What the relaxed density matrices get wrong

Example 1: borinic acid with its H3–B–O–H5 dihedral at 120°, in 6-31G*

Borinic acid (BH₃O, SMILES BO), turned about its B–O bond so that the dihedral H3–B–O–H5 is 120° (from 180°). Its nuclei are fixed at these points, in Å:
B −0.008 0.036 −0.703
O −0.058 −0.102 0.615
H3 0.39 −0.892 −1.298
H4 −0.341 1.026 −1.254
H5 0.457 0.505 1.148
We keep 12 electrons in 32 localized RHF/6-31G* orbitals, and freeze 4 core electrons. Filled in Hartree–Fock: 1 = σ(B–O), 2 = σ(B–H3), 3 = σ(B–H4), 4 = sp(O), 5 = p(O), 6 = σ(O–H5). Empty: 7 = p(B), 8 = σ*(B–O), 9 = σ*(B–H3), 10 = σ*(B–H4), 11 = σ*(O–H5). Outer (empty, and beyond the valence shells): 12–20 = s, px, py, pz, dxy, dyz, dz², dxz, dx²−y² on B; 21–29 = s, px, py, pz, dxy, dyz, dz², dxz, dx²−y² on O; 30 = s on H3; 31 = s on H4; 32 = s on H5.

H is the Hamiltonian in these orbitals, defined by its integrals rounded to doubles, and E₀ is its lowest singlet energy, in this finite basis and not the continuum. Energies are in millihartree, measured from the Hartree–Fock energy, rounded to −101.30093 hartree. Hartree–Fock means the solution that our iterations reach, which need not be the lowest. Bounds are proved, rounding errors included, and other numbers are only computed. The bounds are rounded outwards, and the windows between them come from the printed numbers. A solve can stop short of its optimum, usually by under 0.1 millihartree, so two solves of the same program can differ slightly.

A lower bound L comes from a semidefinite program that writes H − L as a sum of squares, plus terms that vanish at this electron number and spin. The P, Q and G conditions supply the squares O†O in which O is a sum of terms a_p a_q (P), of terms a†_p a†_q (Q), or of terms a†_p a_q and a constant (G). The T2′ condition supplies (C + u)†(C + u) + (C + v)(C + v)†, whose three-body parts cancel. Here C is a sum of cubic terms a†_p a_q a_r, and u and v are sums of single annihilators. The T1 condition supplies C†C + CC† with C a sum of terms a_p a_q a_r. For a singlet, T1 and T2′ each split by the spin of C, into a doublet and a quartet part. The quartet part of T2′ has no u or v, so it is plain T2. The dual program minimizes the energy over one- and two-electron density matrices that give the vanishing terms a zero mean and no allowed square a negative one. No real state need have these relaxed density matrices. A square's mean is a quadratic form in its coefficients, so each condition says that this form's matrix has no negative eigenvalue. To write it, we normal-order the terms with respect to Hartree–Fock, and count distinct products of spin-orbital operators as orthonormal.

An upper bound comes from a trial state, for which we try two or more choices of orbitals and starting point, suggested by a rough solve with the whole T2′ doublet, and keep the most promising. Apart from the bound, we compute the state's second-order perturbation correction, from a random sample of its terms if there are too many to sum. After the rough solve, each solve starts near the trial state's density matrices or from an earlier solution, so a relaxed value that hardly affects the lower bound can stay too close to the trial state's.

A selected-CI trial state of about 1.4 million determinants in localized orbitals gives E₀ ≤ −270.8, and second-order perturbation theory would lower its energy by 3.5. In the tables of lower bounds, each row adds its own conditions to P, Q and G. T2′ there means its doublet part. Some rows restrict the index triples pqr of C, but not u and v. Occupied means filled in Hartree–Fock, and outer orbitals are the empty ones beyond the valence shells. Before the bound comes the lowest eigenvalue of the added matrix at the relaxed density matrices of P, Q and G, in thousandths. A negative eigenvalue is a violation, and any above −0.05 is shown as 0.
conditions | T2′ triples | lowest eigenvalue | E₀ ≥ | window
(a) P, Q and G alone | 0 | – | −340.7 | 69.9
(b) T1 | – | −7.5 | −330.5 | 59.7
(c) T2 quartet | – | −6.2 | −317.6 | 46.8
(d) T2′ with p empty and q and r occupied, or the reverse | 4992 | −14.0 | −310.0 | 39.2
(e) T2′ in full | 32768 | −24.8 | −276.2 | 5.4

To see how each relaxation gets below the truth, we compare its density matrices with the trial state's, which are themselves only approximate. Write H as its Hartree–Fock energy plus the Fock operator and the repulsion, both normal-ordered with respect to Hartree–Fock. The class (pq|rs) holds the repulsion's terms that move one electron from q to p and another from s to r, and their adjoints, where f is a filled spin orbital and e an empty one. These are their means.
part of H | trial state | (a) | (b) | (c) | (d) | (e)
Fock operator | 301.4 | 424.2 | 411.9 | 401.5 | 413.8 | 321.5
(fe|fe), double excitations | −525.5 | −669.5 | −649.9 | −624.3 | −600.2 | −542.0
(fe|ef), exchange between a hole and a particle | 81.7 | 116.4 | 111.3 | 105.9 | 116.4 | 86.1
(ff|ee), attraction between a hole and a particle | −245.3 | −647.5 | −596.0 | −554.0 | −588.8 | −269.7
(ff|ff), scattering of two holes | 65.6 | 230.0 | 218.5 | 190.8 | 208.3 | 73.1
(ee|ee), scattering of two particles | 66.1 | 240.0 | 209.3 | 194.2 | 209.5 | 73.6
(ff|fe), a hole making a particle–hole pair | −9.5 | −21.6 | −28.1 | −21.1 | −45.0 | −11.5
(ee|fe), a particle making a particle–hole pair | −5.4 | −12.7 | −7.7 | −10.4 | −23.9 | −7.2
total, before rounding | −270.9 | −340.6 | −330.6 | −317.5 | −310.0 | −276.1
A total can fall slightly below its proved lower bound, as the relaxed density matrices aren't fully converged.

The Fock operator charges for moving electrons. These are the changes in occupation from Hartree–Fock, in thousandths, for some of the orbitals.
orbital | trial state | (a) | (b) | (c) | (d) | (e)
1 σ(B–O) | −26 | −33 | −32 | −32 | −35 | −28
2 σ(B–H3) | −30 | −48 | −45 | −47 | −45 | −32
4 sp(O) | −33 | −48 | −47 | −46 | −51 | −35
5 p(O) | −36 | −68 | −66 | −59 | −66 | −40
6 σ(O–H5) | −31 | −38 | −37 | −38 | −41 | −33
7 p(B) | 25 | 53 | 51 | 50 | 64 | 28
8 σ*(B–O) | 20 | 30 | 28 | 28 | 29 | 21
9 σ*(B–H3) | 18 | 25 | 24 | 24 | 24 | 19
10 σ*(B–H4) | 18 | 26 | 25 | 25 | 25 | 20
11 σ*(O–H5) | 24 | 34 | 34 | 33 | 33 | 25
12 outer s(B) | 2.6 | 4.2 | 4.2 | 4.0 | 3.9 | 3.1
13 outer px(B) | 1.3 | 2.5 | 2.5 | 2.4 | 2.4 | 1.6
16 outer dxy(B) | 2.1 | 3.2 | 3.2 | 3.0 | 3.0 | 2.4
21 outer s(O) | 4.0 | 5.3 | 5.3 | 4.9 | 4.8 | 4.2
22 outer px(O) | 10 | 12 | 12 | 12 | 12 | 10
25 outer dxy(O) | 4.6 | 6.6 | 6.2 | 6.1 | 6.0 | 4.9
30 outer s(H3) | 3.4 | 4.3 | 4.5 | 4.4 | 4.2 | 3.7

Next we sort the amplitudes ⟨a†_a↑ a†_b↓ a_j↓ a_i↑⟩ of the double excitations by their size in the trial state. The entries are the sums of their squares, in thousandths.
size (leaving out those under 0.0003) | number | trial state | (a) | (b) | (c) | (d) | (e)
over 0.03 | 5 | 18.7 | 27.1 | 24.1 | 23.4 | 23.3 | 18.9
0.01 to 0.03 | 87 | 18.9 | 35.6 | 31.0 | 29.3 | 30.9 | 19.9
0.003 to 0.01 | 887 | 24.7 | 54.7 | 47.0 | 41.6 | 35.7 | 26.6
0.001 to 0.003 | 2692 | 7.97 | 25.4 | 20.9 | 16.8 | 12.8 | 9.22
0.0003 to 0.001 | 5894 | 2.06 | 10.0 | 7.72 | 5.99 | 3.87 | 2.56

Last, in each class, some of the single means that P, Q and G get most wrong. Each is of a†_p↑ a†_r↓ a_s↓ a_q↑, normal-ordered and in thousandths, and comes after its coefficient (pq|rs) in H.

Double excitations:
p,q,r,s | (pq|rs) | trial state | (a) | (b) | (c) | (d) | (e)
2,9,2,9: σ(B–H3), σ*(B–H3), σ(B–H3), σ*(B–H3) | 137 | −72.5 | −86.1 | −82.6 | −80.4 | −79.8 | −72.8
2,7,3,7: σ(B–H3), p(B), σ(B–H4), p(B) | 17 | −15.6 | −39.1 | −32.9 | −29.2 | −18.5 | −16.5
3,10,3,10: σ(B–H4), σ*(B–H4), σ(B–H4), σ*(B–H4) | 137 | −73.1 | −87.9 | −83.8 | −81.6 | −80.9 | −73.5
4,7,4,7: sp(O), p(B), sp(O), p(B) | 36 | −25.6 | −42.7 | −34.8 | −38.5 | −46.2 | −26.8
6,11,6,11: σ(O–H5), σ*(O–H5), σ(O–H5), σ*(O–H5) | 179 | −72.5 | −89.9 | −81.7 | −81.9 | −82.0 | −73.1

Exchange between a hole and a particle:
p,q,r,s | (pq|rs) | trial state | (a) | (b) | (c) | (d) | (e)
1,8,7,4: σ(B–O), σ*(B–O), p(B), sp(O) | −44 | −2.9 | −4.4 | −4.2 | −3.7 | −4.8 | −3.0
2,11,11,3: σ(B–H3), σ*(O–H5), σ*(O–H5), σ(B–H4) | 0 | 0.0 | −1.6 | −1.6 | −0.3 | −0.6 | 0.0
4,7,10,5: sp(O), p(B), σ*(B–H4), p(O) | 14 | 1.4 | 3.0 | 2.6 | 2.2 | 3.5 | 1.5
5,7,7,5: p(O), p(B), p(B), p(O) | 22 | 1.8 | 3.7 | 3.5 | 4.1 | 4.9 | 2.1

Attraction between a hole and a particle:
p,q,r,s | (pq|rs) | trial state | (a) | (b) | (c) | (d) | (e)
2,2,7,7: σ(B–H3), σ(B–H3), p(B), p(B) | 404 | −1.6 | −9.7 | −8.8 | −8.5 | −8.9 | −2.0
3,3,7,7: σ(B–H4), σ(B–H4), p(B), p(B) | 403 | −1.6 | −9.9 | −8.8 | −8.5 | −8.9 | −2.0
4,4,7,7: sp(O), sp(O), p(B), p(B) | 355 | −2.2 | −8.4 | −7.5 | −7.6 | −9.1 | −2.6

Scattering of two holes:
p,q,r,s | (pq|rs) | trial state | (a) | (b) | (c) | (d) | (e)
2,2,5,5: σ(B–H3), σ(B–H3), p(O), p(O) | 276 | 0.5 | 10.0 | 7.8 | 9.9 | 8.2 | 0.9
3,3,5,5: σ(B–H4), σ(B–H4), p(O), p(O) | 269 | 0.6 | 10.4 | 8.2 | 9.9 | 8.5 | 0.9

Scattering of two particles:
p,q,r,s | (pq|rs) | trial state | (a) | (b) | (c) | (d) | (e)
7,7,7,7: p(B), p(B), p(B), p(B) | 474 | 4.3 | 14.3 | 11.7 | 11.1 | 14.7 | 4.9
7,7,11,11: p(B), p(B), σ*(O–H5), σ*(O–H5) | 295 | 0.5 | 5.6 | 5.4 | 4.0 | 4.8 | 0.7
11,11,11,11: σ*(O–H5), σ*(O–H5), σ*(O–H5), σ*(O–H5) | 691 | 6.5 | 11.2 | 9.7 | 9.1 | 10.8 | 6.7

A hole making a particle–hole pair:
p,q,r,s | (pq|rs) | trial state | (a) | (b) | (c) | (d) | (e)
4,4,4,7: sp(O), sp(O), sp(O), p(B) | 111 | −0.9 | −2.6 | −2.1 | −2.2 | −4.3 | −1.1
5,5,5,7: p(O), p(O), p(O), p(B) | −73 | 0.7 | 2.6 | 2.4 | 2.2 | 4.3 | 0.9

A particle making a particle–hole pair:
p,q,r,s | (pq|rs) | trial state | (a) | (b) | (c) | (d) | (e)
1,8,7,7: σ(B–O), σ*(B–O), p(B), p(B) | 28 | −1.3 | −2.9 | −2.7 | −2.5 | −5.3 | −1.5
4,7,7,7: sp(O), p(B), p(B), p(B) | −17 | 1.6 | 4.1 | 3.3 | 3.5 | 6.1 | 1.8
5,7,7,7: p(O), p(B), p(B), p(B) | 16 | −1.3 | −3.5 | −3.0 | −3.0 | −5.4 | −1.6

With P, Q and G alone, 13 of the 21 errors here that have a nonzero coefficient lower the energy. Over whole classes, that relaxation's errors are 122.8 in the Fock operator, −144.0 in the double excitations, 34.7 in the exchange, −402.2 + 164.4 + 173.9 = −63.9 in the attraction and scattering together, and −12.1 − 7.3 = −19.4 in the last two classes.

Example 2: hydroxylamine with its N–H3 and N–H4 bonds stretched to 1.45 Å, in 6-31G*

The definitions and methods carry over from above, with every symbol now referring to this example.

Hydroxylamine (H₃NO, SMILES NO), with its N–H3 and N–H4 bonds stretched from 1.02 to 1.45 Å. Its nuclei are fixed at these points, in Å:
N 0.665 0.171 0
O −0.737 −0.118 0
H3 1.203 −0.499 −1.168
H4 1.203 −0.499 1.168
H5 −1.171 0.745 0
We keep 14 electrons in 32 localized RHF/6-31G* orbitals, and freeze 4 core electrons. Filled in Hartree–Fock: 1 = sp(N), 2 = σ(N–O), 3 = σ(N–H3), 4 = σ(N–H4), 5 = sp(O), 6 = pz(O), 7 = σ(O–H5). Empty: 8 = σ*(N–O), 9 = σ*(N–H3), 10 = σ*(N–H4), 11 = σ*(O–H5). Outer (empty, and beyond the valence shells): 12–20 = s, px, py, pz, dxy, dyz, dz², dxz, dx²−y² on N; 21–29 = s, px, py, pz, dxy, dyz, dz², dxz, dx²−y² on O; 30 = s on H3; 31 = s on H4; 32 = s on H5.

Energies are in millihartree, measured from the Hartree–Fock energy, rounded to −130.81697 hartree.

A selected-CI trial state of about 1.9 million determinants in localized orbitals gives E₀ ≤ −408.4, and second-order perturbation theory would lower its energy by 5.4.
conditions | T2′ triples | lowest eigenvalue | E₀ ≥ | window
(a) P, Q and G alone | 0 | – | −525.1 | 116.7
(b) T1 | – | −12.9 | −510.5 | 102.1
(c) T2 quartet | – | −11.9 | −490.6 | 82.2
(d) T2′ with no outer index | 1331 | −21.9 | −516.3 | 107.9
(e) T2′ in full | 32768 | −37.0 | −417.8 | 9.4

part of H | trial state | (a) | (b) | (c) | (d) | (e)
Fock operator | 473.9 | 684.5 | 666.7 | 651.4 | 664.1 | 513.2
(fe|fe), double excitations | −774.9 | −1002.6 | −975.7 | −937.4 | −990.3 | −801.1
(fe|ef), exchange between a hole and a particle | 155.3 | 225.9 | 215.5 | 206.2 | 218.3 | 164.6
(ff|ee), attraction between a hole and a particle | −506.1 | −1215.3 | −1137.9 | −1077.3 | −1060.9 | −563.1
(ff|ff), scattering of two holes | 133.5 | 424.7 | 400.2 | 363.3 | 354.1 | 150.4
(ee|ee), scattering of two particles | 142.7 | 435.1 | 395.4 | 372.4 | 370.1 | 160.1
(ff|fe), a hole making a particle–hole pair | −7.0 | −39.8 | −41.3 | −32.0 | −32.0 | −10.5
(ee|fe), a particle making a particle–hole pair | −25.9 | −37.5 | −33.2 | −37.1 | −39.6 | −31.1
total, before rounding | −408.5 | −525.1 | −510.4 | −490.6 | −516.3 | −417.6

These are the changes in occupation from Hartree–Fock, in thousandths, for some of the orbitals.
orbital | trial state | (a) | (b) | (c) | (d) | (e)
1 sp(N) | −45 | −95 | −89 | −81 | −85 | −52
2 σ(N–O) | −56 | −67 | −68 | −67 | −66 | −60
3 σ(N–H3) | −93 | −120 | −120 | −120 | −118 | −100
5 sp(O) | −27 | −47 | −46 | −43 | −44 | −30
6 pz(O) | −34 | −76 | −69 | −69 | −67 | −40
7 σ(O–H5) | −30 | −41 | −40 | −40 | −40 | −33
8 σ*(N–O) | 56 | 90 | 89 | 86 | 82 | 61
9 σ*(N–H3) | 96 | 140 | 135 | 134 | 130 | 106
11 σ*(O–H5) | 25 | 40 | 39 | 39 | 35 | 27
12 outer s(N) | 6.6 | 8.9 | 9.1 | 8.6 | 9.3 | 7.2
13 outer px(N) | 3.9 | 6.8 | 6.8 | 6.5 | 7.0 | 4.5
16 outer dxy(N) | 4.1 | 6.7 | 6.3 | 6.0 | 6.7 | 4.5
21 outer s(O) | 5.9 | 8.3 | 8.1 | 7.8 | 8.4 | 6.3
22 outer px(O) | 4.5 | 7.0 | 7.0 | 6.5 | 7.0 | 5.0
25 outer dxy(O) | 4.2 | 6.6 | 6.2 | 6.0 | 6.6 | 4.6
30 outer s(H3) | 1.4 | 2.8 | 3.0 | 2.7 | 3.0 | 1.7

Next we sort the amplitudes ⟨a†_a↑ a†_b↓ a_j↓ a_i↑⟩ of the double excitations by their size in the trial state.
size (leaving out those under 0.0003) | number | trial state | (a) | (b) | (c) | (d) | (e)
over 0.03 | 12 | 85.6 | 114 | 105 | 103 | 105 | 88.5
0.01 to 0.03 | 136 | 37.0 | 73.5 | 65.1 | 59.1 | 64.0 | 39.9
0.003 to 0.01 | 768 | 22.4 | 57.9 | 51.2 | 44.3 | 52.9 | 25.0
0.001 to 0.003 | 2057 | 6.46 | 25.5 | 20.7 | 18.0 | 21.8 | 7.83
0.0003 to 0.001 | 5197 | 1.73 | 13.9 | 10.7 | 9.02 | 12.5 | 2.34

Last, in each class, some of the single means that P, Q and G get most wrong.

Double excitations:
p,q,r,s | (pq|rs) | trial state | (a) | (b) | (c) | (d) | (e)
1,8,1,8: sp(N), σ*(N–O), sp(N), σ*(N–O) | 52 | −34.4 | −57.0 | −49.9 | −52.9 | −50.8 | −36.4
1,9,4,8: sp(N), σ*(N–H3), σ(N–H4), σ*(N–O) | −9 | 5.4 | 20.7 | 11.9 | 13.1 | 8.8 | 6.1
2,8,2,8: σ(N–O), σ*(N–O), σ(N–O), σ*(N–O) | 202 | −99.0 | −115.8 | −109.9 | −110.2 | −112.1 | −99.8
2,9,3,8: σ(N–O), σ*(N–H3), σ(N–H3), σ*(N–O) | 12 | −13.9 | −28.9 | −26.3 | −23.1 | −20.5 | −14.7
4,10,4,10: σ(N–H4), σ*(N–H4), σ(N–H4), σ*(N–H4) | 179 | −173.1 | −194.9 | −188.3 | −185.4 | −187.0 | −175.3
5,26,5,26: sp(O), outer dyz(O), sp(O), outer dyz(O) | 76 | −14.2 | −31.5 | −29.9 | −23.9 | −31.6 | −14.5
5,27,5,27: sp(O), outer dz²(O), sp(O), outer dz²(O) | 57 | −9.4 | −23.9 | −22.8 | −17.6 | −24.1 | −9.7
7,11,7,11: σ(O–H5), σ*(O–H5), σ(O–H5), σ*(O–H5) | 178 | −73.3 | −91.6 | −83.7 | −83.8 | −85.7 | −74.2

Exchange between a hole and a particle:
p,q,r,s | (pq|rs) | trial state | (a) | (b) | (c) | (d) | (e)
2,8,9,6: σ(N–O), σ*(N–O), σ*(N–H3), pz(O) | −27 | −2.3 | −5.7 | −4.5 | −4.2 | −4.4 | −2.6
6,10,10,6: pz(O), σ*(N–H4), σ*(N–H4), pz(O) | 8 | 0.8 | 4.9 | 3.7 | 4.2 | 3.3 | 1.4

Attraction between a hole and a particle:
p,q,r,s | (pq|rs) | trial state | (a) | (b) | (c) | (d) | (e)
1,1,8,8: sp(N), sp(N), σ*(N–O), σ*(N–O) | 541 | −3.7 | −16.0 | −13.4 | −14.8 | −12.8 | −4.6
1,1,10,10: sp(N), sp(N), σ*(N–H4), σ*(N–H4) | 471 | −4.7 | −15.7 | −13.6 | −13.4 | −11.5 | −5.8
4,4,10,10: σ(N–H4), σ(N–H4), σ*(N–H4), σ*(N–H4) | 573 | −36.4 | −51.8 | −48.5 | −49.1 | −47.7 | −38.9

Scattering of two holes:
p,q,r,s | (pq|rs) | trial state | (a) | (b) | (c) | (d) | (e)
1,1,1,1: sp(N), sp(N), sp(N), sp(N) | 797 | 9.9 | 23.3 | 22.2 | 18.7 | 20.9 | 10.8
1,1,6,6: sp(N), sp(N), pz(O), pz(O) | 308 | 0.5 | 17.3 | 11.5 | 13.2 | 13.2 | 1.1
3,3,3,3: σ(N–H3), σ(N–H3), σ(N–H3), σ(N–H3) | 608 | 34.9 | 48.4 | 46.3 | 42.7 | 44.5 | 36.3
4,4,6,6: σ(N–H4), σ(N–H4), pz(O), pz(O) | 285 | 1.4 | 14.0 | 11.7 | 12.3 | 9.9 | 2.0

Scattering of two particles:
p,q,r,s | (pq|rs) | trial state | (a) | (b) | (c) | (d) | (e)
8,8,8,8: σ*(N–O), σ*(N–O), σ*(N–O), σ*(N–O) | 702 | 15.0 | 26.8 | 27.3 | 24.6 | 23.6 | 16.1
9,9,9,9: σ*(N–H3), σ*(N–H3), σ*(N–H3), σ*(N–H3) | 587 | 38.5 | 55.9 | 53.1 | 49.3 | 50.1 | 40.6

A hole making a particle–hole pair:
p,q,r,s | (pq|rs) | trial state | (a) | (b) | (c) | (d) | (e)
1,1,3,9: sp(N), sp(N), σ(N–H3), σ*(N–H3) | 163 | −1.2 | −5.2 | −4.3 | −3.8 | −4.2 | −1.7
1,10,4,1: sp(N), σ*(N–H4), σ(N–H4), sp(N) | 33 | −1.4 | −5.2 | −3.9 | −3.6 | −3.9 | −2.1
2,8,6,6: σ(N–O), σ*(N–O), pz(O), pz(O) | −172 | 0.8 | 4.7 | 3.4 | 3.6 | 3.4 | 1.2

A particle making a particle–hole pair:
p,q,r,s | (pq|rs) | trial state | (a) | (b) | (c) | (d) | (e)
1,10,9,8: sp(N), σ*(N–H4), σ*(N–H3), σ*(N–O) | −10 | 0.5 | 3.1 | 1.2 | 1.8 | 1.3 | 0.8
1,8,10,8: sp(N), σ*(N–O), σ*(N–H4), σ*(N–O) | 6 | −1.3 | −3.4 | −2.7 | −3.1 | −3.0 | −1.7
3,9,9,9: σ(N–H3), σ*(N–H3), σ*(N–H3), σ*(N–H3) | 10 | 2.7 | 6.3 | 6.2 | 5.5 | 5.5 | 3.6

With P, Q and G alone, 16 of the 25 errors here that have a nonzero coefficient lower the energy. Over whole classes, that relaxation's errors are 210.6 in the Fock operator, −227.7 in the double excitations, 70.6 in the exchange, −709.2 + 291.2 + 292.4 = −125.6 in the attraction and scattering together, and −32.8 − 11.6 = −44.4 in the last two classes.

Example 3: formaldehyde beside borane, 1.90 Å apart (singlet), in 6-31G

The definitions and methods carry over from above, with every symbol now referring to this example.

Formaldehyde beside borane, stacked in parallel 1.90 Å apart (atoms 1 to 4 are the first one's). Its nuclei are fixed at these points, in Å:
C 0 −0.521 −0.633
O 0 0.671 −0.633
H3 −0.927 −1.119 −0.633
H4 0.927 −1.119 −0.633
B 0 0 1.267
H6 1.164 0 1.267
H7 −0.582 −1.008 1.267
H8 −0.582 1.008 1.267
We keep 18 electrons in 34 localized RHF/6-31G orbitals, and freeze 6 core electrons. Filled in Hartree–Fock: 1 = σ(C–O), 2 = π(C–O), 3 = σ(C–H3), 4 = σ(C–H4), 5 = sp(O), 6 = p(O), 7 = σ(B–H6), 8 = σ(B–H7), 9 = σ(B–H8). Empty: 10 = σ*(C–O), 11 = π*(C–O), 12 = σ*(C–H3), 13 = σ*(C–H4), 14 = p(B), 15 = σ*(B–H6), 16 = σ*(B–H7), 17 = σ*(B–H8). Outer (empty, and beyond the valence shells): 18–21 = s, px, py, pz on C; 22–25 = s, px, py, pz on O; 26 = s on H3; 27 = s on H4; 28–31 = s, px, py, pz on B; 32 = s on H6; 33 = s on H7; 34 = s on H8.

Energies are in millihartree, measured from the Hartree–Fock energy, rounded to −140.13172 hartree.

A selected-CI trial state of about 1.9 million determinants in localized orbitals gives E₀ ≤ −312.3, and second-order perturbation theory would lower its energy by 3.9.
conditions | T2′ triples | lowest eigenvalue | E₀ ≥ | window
(a) P, Q and G alone | 0 | – | −414.2 | 101.9
(b) T1 | – | −11.9 | −388.4 | 76.1
(c) T2′ with at least one index occupied | 23679 | −39.1 | −323.7 | 11.4
(d) T2′ in full | 39304 | −40.0 | −320.0 | 7.7

part of H | trial state | (a) | (b) | (c) | (d)
Fock operator | 363.1 | 545.9 | 512.2 | 408.8 | 394.2
(fe|fe), double excitations | −603.2 | −810.9 | −760.5 | −633.3 | −625.6
(fe|ef), exchange between a hole and a particle | 114.4 | 178.1 | 161.8 | 125.2 | 121.2
(ff|ee), attraction between a hole and a particle | −356.0 | −1139.8 | −970.5 | −437.0 | −395.6
(ff|ff), scattering of two holes | 95.0 | 433.1 | 370.9 | 122.7 | 106.3
(ee|ee), scattering of two particles | 96.7 | 430.2 | 345.6 | 121.6 | 108.0
(ff|fe), a hole making a particle–hole pair | −7.9 | −26.1 | −31.2 | −12.9 | −10.6
(ee|fe), a particle making a particle–hole pair | −14.5 | −24.5 | −16.6 | −18.6 | −17.9
total, before rounding | −312.4 | −414.1 | −388.2 | −323.6 | −319.9

These are the changes in occupation from Hartree–Fock, in thousandths, for some of the orbitals.
orbital | trial state | (a) | (b) | (c) | (d)
1 σ(C–O) | −22 | −27 | −27 | −23 | −23
2 π(C–O) | −78 | −94 | −95 | −85 | −83
3 σ(C–H3) | −29 | −48 | −44 | −33 | −32
5 sp(O) | −19 | −29 | −28 | −22 | −21
6 p(O) | −26 | −72 | −63 | −34 | −30
7 σ(B–H6) | −27 | −46 | −41 | −32 | −31
8 σ(B–H7) | −30 | −51 | −47 | −37 | −35
10 σ*(C–O) | 23 | 33 | 32 | 26 | 25
11 π*(C–O) | 70 | 109 | 106 | 83 | 77
12 σ*(C–H3) | 26 | 40 | 35 | 30 | 28
14 p(B) | 21 | 51 | 46 | 28 | 25
15 σ*(B–H6) | 18 | 26 | 24 | 20 | 19
16 σ*(B–H7) | 18 | 29 | 26 | 20 | 20
18 outer s(C) | 2.1 | 4.0 | 4.0 | 2.6 | 2.5
19 outer px(C) | 3.9 | 6.3 | 6.0 | 4.5 | 4.4
22 outer s(O) | 6.5 | 9.6 | 8.6 | 7.1 | 7.0
23 outer px(O) | 13 | 16 | 16 | 14 | 14
26 outer s(H3) | 2.5 | 4.3 | 4.8 | 3.1 | 3.0
28 outer s(B) | 2.1 | 3.5 | 3.5 | 2.5 | 2.4
29 outer px(B) | 4.6 | 7.5 | 7.8 | 5.5 | 5.3

Next we sort the amplitudes ⟨a†_a↑ a†_b↓ a_j↓ a_i↑⟩ of the double excitations by their size in the trial state.
size (leaving out those under 0.0003) | number | trial state | (a) | (b) | (c) | (d)
over 0.03 | 13 | 57.3 | 82.1 | 73.2 | 59.3 | 58.1
0.01 to 0.03 | 115 | 27.7 | 64.4 | 49.1 | 30.6 | 29.7
0.003 to 0.01 | 751 | 21.6 | 68.1 | 49.0 | 25.5 | 24.5
0.001 to 0.003 | 2363 | 6.87 | 38.2 | 25.8 | 9.15 | 8.70
0.0003 to 0.001 | 6925 | 2.17 | 25.7 | 16.2 | 3.31 | 3.13

Last, in each class, some of the single means that P, Q and G get most wrong.

Double excitations:
p,q,r,s | (pq|rs) | trial state | (a) | (b) | (c) | (d)
2,14,2,14: π(C–O), p(B), π(C–O), p(B) | 48 | −30.2 | −59.7 | −44.8 | −33.7 | −32.0
3,10,3,13: σ(C–H3), σ*(C–O), σ(C–H3), σ*(C–H4) | −17 | 6.4 | 26.7 | 12.8 | 7.1 | 6.8
3,12,3,12: σ(C–H3), σ*(C–H3), σ(C–H3), σ*(C–H3) | 158 | −81.7 | −102.4 | −94.0 | −83.3 | −82.4
3,11,4,11: σ(C–H3), π*(C–O), σ(C–H4), π*(C–O) | 18 | −10.2 | −32.5 | −21.7 | −11.3 | −11.0
4,10,4,12: σ(C–H4), σ*(C–O), σ(C–H4), σ*(C–H3) | −17 | 6.4 | 26.8 | 12.8 | 7.1 | 6.8
4,13,4,13: σ(C–H4), σ*(C–H4), σ(C–H4), σ*(C–H4) | 157 | −81.3 | −102.2 | −93.8 | −82.9 | −82.0
8,15,8,17: σ(B–H7), σ*(B–H6), σ(B–H7), σ*(B–H8) | −15 | 6.7 | 25.2 | 12.9 | 7.6 | 7.3
8,14,9,14: σ(B–H7), p(B), σ(B–H8), p(B) | 14 | −12.0 | −33.8 | −23.0 | −13.4 | −12.9

Exchange between a hole and a particle:
p,q,r,s | (pq|rs) | trial state | (a) | (b) | (c) | (d)
2,11,10,5: π(C–O), π*(C–O), σ*(C–O), sp(O) | −28 | −3.7 | −6.8 | −5.1 | −4.0 | −3.8
2,11,12,6: π(C–O), π*(C–O), σ*(C–H3), p(O) | −41 | −4.7 | −7.8 | −6.6 | −5.1 | −4.9
2,11,13,6: π(C–O), π*(C–O), σ*(C–H4), p(O) | 41 | 4.7 | 7.8 | 6.6 | 5.1 | 4.9
6,12,12,6: p(O), σ*(C–H3), σ*(C–H3), p(O) | 22 | 1.6 | 4.9 | 3.0 | 1.9 | 1.9

Attraction between a hole and a particle:
p,q,r,s | (pq|rs) | trial state | (a) | (b) | (c) | (d)
4,4,11,11: σ(C–H4), σ(C–H4), π*(C–O), π*(C–O) | 445 | −1.6 | −12.7 | −10.6 | −2.8 | −2.0
6,6,11,11: p(O), p(O), π*(C–O), π*(C–O) | 488 | −2.2 | −12.4 | −13.2 | −3.2 | −2.5
8,8,11,11: σ(B–H7), σ(B–H7), π*(C–O), π*(C–O) | 269 | −1.2 | −11.9 | −9.7 | −2.3 | −1.6

Scattering of two holes:
p,q,r,s | (pq|rs) | trial state | (a) | (b) | (c) | (d)
4,4,4,4: σ(C–H4), σ(C–H4), σ(C–H4), σ(C–H4) | 699 | 9.2 | 18.7 | 16.4 | 9.8 | 9.4
6,6,7,7: p(O), p(O), σ(B–H6), σ(B–H6) | 233 | 0.2 | 9.8 | 6.4 | 1.0 | 0.4
6,6,9,9: p(O), p(O), σ(B–H8), σ(B–H8) | 253 | 0.2 | 9.7 | 6.8 | 1.0 | 0.4
8,8,8,8: σ(B–H7), σ(B–H7), σ(B–H7), σ(B–H7) | 624 | 9.4 | 19.1 | 17.6 | 10.2 | 9.7

Scattering of two particles:
p,q,r,s | (pq|rs) | trial state | (a) | (b) | (c) | (d)
11,11,11,11: π*(C–O), π*(C–O), π*(C–O), π*(C–O) | 553 | 20.2 | 33.0 | 32.8 | 22.2 | 20.7
14,14,14,14: p(B), p(B), p(B), p(B) | 487 | 3.7 | 15.1 | 10.8 | 4.8 | 4.3

A hole making a particle–hole pair:
p,q,r,s | (pq|rs) | trial state | (a) | (b) | (c) | (d)
2,8,2,11: π(C–O), σ(B–H7), π(C–O), π*(C–O) | 20 | 1.5 | 4.5 | 3.9 | 2.0 | 2.0
2,11,6,6: π(C–O), π*(C–O), p(O), p(O) | −160 | 1.0 | 4.9 | 3.4 | 1.8 | 1.3

A particle making a particle–hole pair:
p,q,r,s | (pq|rs) | trial state | (a) | (b) | (c) | (d)
2,11,14,11: π(C–O), π*(C–O), p(B), π*(C–O) | 51 | 0.6 | 3.5 | 2.8 | 1.0 | 0.8
2,14,14,14: π(C–O), p(B), p(B), p(B) | −54 | 0.7 | 2.9 | 1.8 | 1.2 | 0.9
9,11,11,14: σ(B–H8), π*(C–O), π*(C–O), p(B) | −2 | 0.4 | 2.1 | 1.4 | 0.4 | 0.5

With P, Q and G alone, 14 of the 26 errors here that have a nonzero coefficient lower the energy. Over whole classes, that relaxation's errors are 182.8 in the Fock operator, −207.7 in the double excitations, 63.7 in the exchange, −783.8 + 338.1 + 333.5 = −112.2 in the attraction and scattering together, and −18.2 − 10.0 = −28.2 in the last two classes.